The order of the levels of a model metal cluster of 198 electrons with a raised centre

In the continuum in three dimensions, H = −½∇² + V(r) in atomic units, with V(r) = −0.22/(1 + e^((r − 23)/1.6)) + 0.05e^(−0.01r²). The parameters are round model values. A level's label starts with its number of radial nodes plus one. In what order do the bound levels come, as 198 spin-½ particles fill them, and how short a proof does each step have?

Bounds are rounded outwards (lower ones down, upper ones up), and each staircase's heights away from the curve that it bounds, sometimes with an extra margin. Gaps between levels come from the printed numbers.

At a fixed energy ε, the reduced radial function obeys w″ = Qw, with Q = ℓ(ℓ + 1)/r² + 2(V − ε). By Sturm's theorem its zeros count the sector's levels below ε, and raising Q can only remove zeros. So a staircase above Q can prove that one level is below ε, and a staircase below Q that the next is above. The table lists consecutive levels from a validated integration, leaving out the deepest, with the running number of states. It then gives the gap to the next level, between the middles of their intervals and relative to the lower one's binding energy, a separating ε, and the fewest steps found for the two staircases, with at most 60 each and round radii.

level | E between | states | gap | ε | steps
2f | −0.108662 and −0.108661 | 106 | 0.18% | – | none found
1i | −0.108464 and −0.108463 | 132 | 12% | −0.102 | 16 + 25
3p | −0.09568 and −0.09567 | 138 | 9.5% | −0.091 | 41 + 41
2g | −0.086631 and −0.086630 | 156 | 0.87% | – | none found
1j | −0.085873 and −0.085872 | 186 | 16% | −0.079 | 16 + 27
3d | −0.07240 and −0.07239 | 196 | 9.5% | – | none found
4s | −0.06554 and −0.06553 | 198 | 3.9% | – | none found
2h | −0.06297 and −0.06296 | 220 | 2.2% | – | none found
1k | −0.06158 and −0.06157 | 254 | 22% | −0.055 | 18 + 28
3f | −0.04816 and −0.04815 | 268 | – | – | –
In this model the 198 particles close the 4s shell, at least 0.00256 below 2h.

Two of these pairs of staircases are written out below. On a step of height ±k², let a be k times its length. Then y = w′/w becomes k(y + k tanh a)/(k + y tanh a) for +k², and k(y − k tan a)/(k + y tan a) for −k². w starts at zero, and the last step adds a zero if it's entered with y < −k. A wall is an infinitely high step, which starts w at zero or ends the count. Each row gives the radius where a step ends, its height (proved in interval arithmetic), a, the new y and the zeros so far. The proof itself uses unrounded a and y.

For 1i < −0.102, Q = 42/r² + 0.204 − 0.44/(1 + e^(0.625(r − 23))) + 0.1e^(−0.01r²), and a staircase above Q must give at least one zero:
r | height | a | y | zeros
8.6 | wall | – | ∞ | 0
11 | 0.3797 | 1.479 | 0.6837 | 0
12.5 | 0.1412 | 0.5636 | 0.4539 | 0
13.5 | 0.0544 | 0.2332 | 0.3509 | 0
14.5 | 0.0118 | 0.1086 | 0.2687 | 0
15.5 | −0.0218 | 0.1476 | 0.1942 | 0
16.5 | −0.0481 | 0.2193 | 0.1214 | 0
17.5 | −0.0677 | 0.2602 | 0.04633 | 0
19.5 | −0.0789 | 0.5618 | −0.1182 | 0
20.5 | −0.0583 | 0.2415 | −0.2020 | 0
21 | −0.0415 | 0.1019 | −0.2480 | 0
21.5 | −0.0203 | 0.07124 | −0.2947 | 0
22 | 0.005 | 0.03536 | −0.3427 | 0
23 | 0.064 | 0.2530 | −0.4215 | 0
24 | 0.1239 | 0.3520 | −0.5084 | 0
∞ | 0.2453 | – | k ≈ 0.4953 | 1

For 3p > −0.102, Q = 2/r² + 0.204 − 0.44/(1 + e^(0.625(r − 23))) + 0.1e^(−0.01r²), and a staircase below Q must give at most two zeros:
r | height | a | y | zeros
1.7 | 0.553 | 1.264 | 0.8726 | 0
2.55 | 0.165 | 0.3453 | 0.5880 | 0
3.3 | 0.037 | 0.1443 | 0.4281 | 0
4 | −0.026 | 0.1129 | 0.3150 | 0
4.6 | −0.061 | 0.1482 | 0.2336 | 0
5.2 | −0.086 | 0.1760 | 0.1590 | 0
5.9 | −0.108 | 0.2300 | 0.07367 | 0
6.6 | −0.126 | 0.2485 | −0.01557 | 0
7.3 | −0.14 | 0.2619 | −0.1172 | 0
8.1 | −0.154 | 0.3139 | −0.2709 | 0
9.4 | −0.172 | 0.5391 | −0.8518 | 0
13.5 | −0.208 | 1.870 | 0.08889 | 1
19 | −0.216 | 2.556 | 0.4547 | 2
20 | −0.195 | 0.4416 | 0.1654 | 2
20.5 | −0.171 | 0.2068 | 0.07257 | 2
21 | −0.154 | 0.1962 | −0.005237 | 2
21.5 | −0.133 | 0.1823 | −0.07268 | 2
22 | −0.107 | 0.1636 | −0.1315 | 2
22.5 | −0.078 | 0.1396 | −0.1828 | 2
23 | −0.046 | 0.1072 | −0.2267 | 2
23.5 | −0.012 | 0.05477 | −0.2625 | 2
24.5 | 0.022 | 0.1483 | −0.3255 | 2
25.5 | 0.083 | 0.2881 | −0.3582 | 2
37 | 0.13 | 4.146 | 0.3087 | 2
∞ | 0.203 | – | k ≈ 0.4506 | 2

For 1j < −0.079, Q = 56/r² + 0.158 − 0.44/(1 + e^(0.625(r − 23))) + 0.1e^(−0.01r²), and a staircase above Q must give at least one zero:
r | height | a | y | zeros
9.2 | wall | – | ∞ | 0
11.5 | 0.4227 | 1.495 | 0.7190 | 0
13 | 0.1685 | 0.6157 | 0.4816 | 0
14 | 0.0687 | 0.2621 | 0.3731 | 0
15 | 0.0194 | 0.1393 | 0.2863 | 0
16 | −0.0196 | 0.1400 | 0.2069 | 0
17 | −0.05 | 0.2236 | 0.1289 | 0
18 | −0.0725 | 0.2693 | 0.04825 | 0
19.5 | −0.0867 | 0.4417 | −0.08443 | 0
20.5 | −0.071 | 0.2665 | −0.1720 | 0
21 | −0.0558 | 0.1181 | −0.2190 | 0
21.5 | −0.036 | 0.09487 | −0.2663 | 0
22 | −0.0121 | 0.05500 | −0.3142 | 0
23 | 0.0444 | 0.2107 | −0.3918 | 0
24 | 0.1022 | 0.3197 | −0.4718 | 0
∞ | 0.215 | – | k ≈ 0.4637 | 1

For 3d > −0.079, Q = 6/r² + 0.158 − 0.44/(1 + e^(0.625(r − 23))) + 0.1e^(−0.01r²), and a staircase below Q must give at most two zeros:
r | height | a | y | zeros
2.8 | 0.575 | 2.123 | 0.7803 | 0
3.7 | 0.243 | 0.4437 | 0.5940 | 0
4.4 | 0.11 | 0.2322 | 0.4754 | 0
5 | 0.035 | 0.1122 | 0.3865 | 0
5.6 | −0.018 | 0.08050 | 0.3049 | 0
6.1 | −0.052 | 0.1140 | 0.2417 | 0
6.6 | −0.08 | 0.1414 | 0.1796 | 0
7.1 | −0.103 | 0.1605 | 0.1171 | 0
7.6 | −0.122 | 0.1746 | 0.05234 | 0
8.1 | −0.139 | 0.1864 | −0.01752 | 0
8.7 | −0.156 | 0.2370 | −0.1141 | 0
9.4 | −0.173 | 0.2912 | −0.2602 | 0
10.5 | −0.195 | 0.4857 | −0.7160 | 0
14 | −0.236 | 1.700 | 0.2447 | 1
19.5 | −0.246 | 2.728 | 0.5903 | 2
20.5 | −0.22 | 0.4690 | 0.2153 | 2
21 | −0.191 | 0.2185 | 0.1066 | 2
21.5 | −0.17 | 0.2062 | 0.01933 | 2
22 | −0.145 | 0.1904 | −0.05353 | 2
22.5 | −0.116 | 0.1703 | −0.1152 | 2
23 | −0.084 | 0.1449 | −0.1672 | 2
23.5 | −0.051 | 0.1129 | −0.2105 | 2
24 | −0.017 | 0.06519 | −0.2448 | 2
24.5 | 0.015 | 0.06124 | −0.2704 | 2
25.5 | 0.044 | 0.2098 | −0.3095 | 2
27.5 | 0.091 | 0.6033 | −0.3285 | 2
∞ | 0.141 | – | k ≈ 0.3755 | 2